Two unequal rooms joined by two doors

The hard box 0 < x < 5, 0 < y < 3 has a thin hard wall at x = 4, open for 0 < y < 1 and 2 < y < 3. Bound the lowest levels of the continuum −∇².

Bounds, including those on the lowest level's shift, are rounded outwards (lower ones down, upper ones up). Gaps, percentages and the shift come from the printed numbers.

Without the wall, the first levels are 34π²/225 = 1.491 and 61π²/225 = 2.676. With the doors shut, the first is 25π²/144 = 1.71347. At energy E, the mode sin qy with q = mπ/3 has κ = √(q² − E), and with unit value at the wall and zero at both ends, its slope drops there by D = κ(coth 4κ + coth κ).

Weinstein's method lowers the levels by relaxing ψ = 0 on the wall to the single condition ∫gψ dy = 0. Take g = 3 on (1, 1.25), 2 on (1.25, 1.75) and 3 on (1.75, 2), so that G = ∫g sin qy dy = [3 cos(q) − cos(5q/4) + cos(7q/4) − 3 cos(2q)]/q. At E = 1.69:

m | κ | D | G | G²/D ≤
1 | 0.7703i | −11.95 | 2.370 | −0.4700
3 | 2.860 | 5.739 | −1.4597 | 0.3713
5 | 5.072 | 10.14 | 0.204 | 0.0042
7 | 7.214 | 14.43 | 0.673 | 0.0314
9 | 9.335 | 18.67 | −0.787 | 0.0332
11 | 11.446 | 22.89 | 0.305 | 0.0041
13 | 13.55 | 27.10 | 0.258 | 0.0025
15 | 15.654 | 31.31 | −0.472 | 0.0072
17 | 17.755 | 35.51 | 0.277 | 0.0022
19 | 19.854 | 39.71 | 0.054 | 0.0001

The modes that the table skips have G = 0. The later terms add at most 0.0048, for a total of at most −0.009. A negative total means that the constraint removes the one level below E, so λ₁ ≥ 1.69. From above, let ψ solve −∇²ψ = Eψ in each room. Across the doors it is piecewise linear, with 0 at the ends and 1 at 0.5 and 1 at 2.5. Its transform is F = [4 sin(q/2) − 2 sin(q) − 2 sin(2q) + 4 sin(5q/2)]/q². At E = 1.7:

m | κ | D | F | F²D ≤
1 | 0.7767736i | −21.717 | 0.4887 | −5.186
3 | 2.858 | 5.735 | 0.8106 | 3.769
5 | 5.071 | 10.14 | 0.2723 | 0.752
7 | 7.213 | 14.43 | −0.139 | 0.279
9 | 9.334 | 18.67 | −0.090 | 0.152
11 | 11.445 | 22.89 | −0.004 | 0.001
13 | 13.55 | 27.10 | 0.003 | 0.001
15 | 15.654 | 31.31 | 0.032 | 0.033
17 | 17.755 | 35.51 | 0.0236 | 0.020
19 | 19.854 | 39.71 | −0.019 | 0.015

The modes that the table skips have F = 0. The later terms add at most 0.042, for a total of at most −0.122. This has the sign of ∫|∇ψ|² − Eψ², so λ₁ ≤ 1.7. With several functions of each kind the sums become matrices, whose negative eigenvalues count the levels. The first row below starts afresh, with a constant g on each piece of wall and a single hat function in each door, and later rows subdivide these, most finely near the wall's tips.

functions g, ψ | λ₁ | λ₂ | λ₃ | λ₄ | λ₁'s gap/shift | time
1, 2 | 1.689 to 1.700 | 3.449 to 3.502 | 4.78 to 4.96 | 5.96 to 6.45 | 52% | 0.1 s
4, 4 | 1.6904 to 1.6955 | 3.457 to 3.482 | 4.919 to 4.939 | 6.282 to 6.378 | 24% | 0.1 s
8, 10 | 1.6918 to 1.6931 | 3.464 to 3.471 | 4.926 to 4.932 | 6.313 to 6.337 | 6.2% | 0.2 s
18, 24 | 1.692344 to 1.692439 | 3.467 to 3.468 | 4.928 to 4.929 | 6.323 to 6.326 | 0.45% | 0.4 s

The shift of λ₁ from the shut room is 0.02103 to 0.02113, and the table divides by the first. That is 9.5% of what removing the wall would give, with 67% of it open.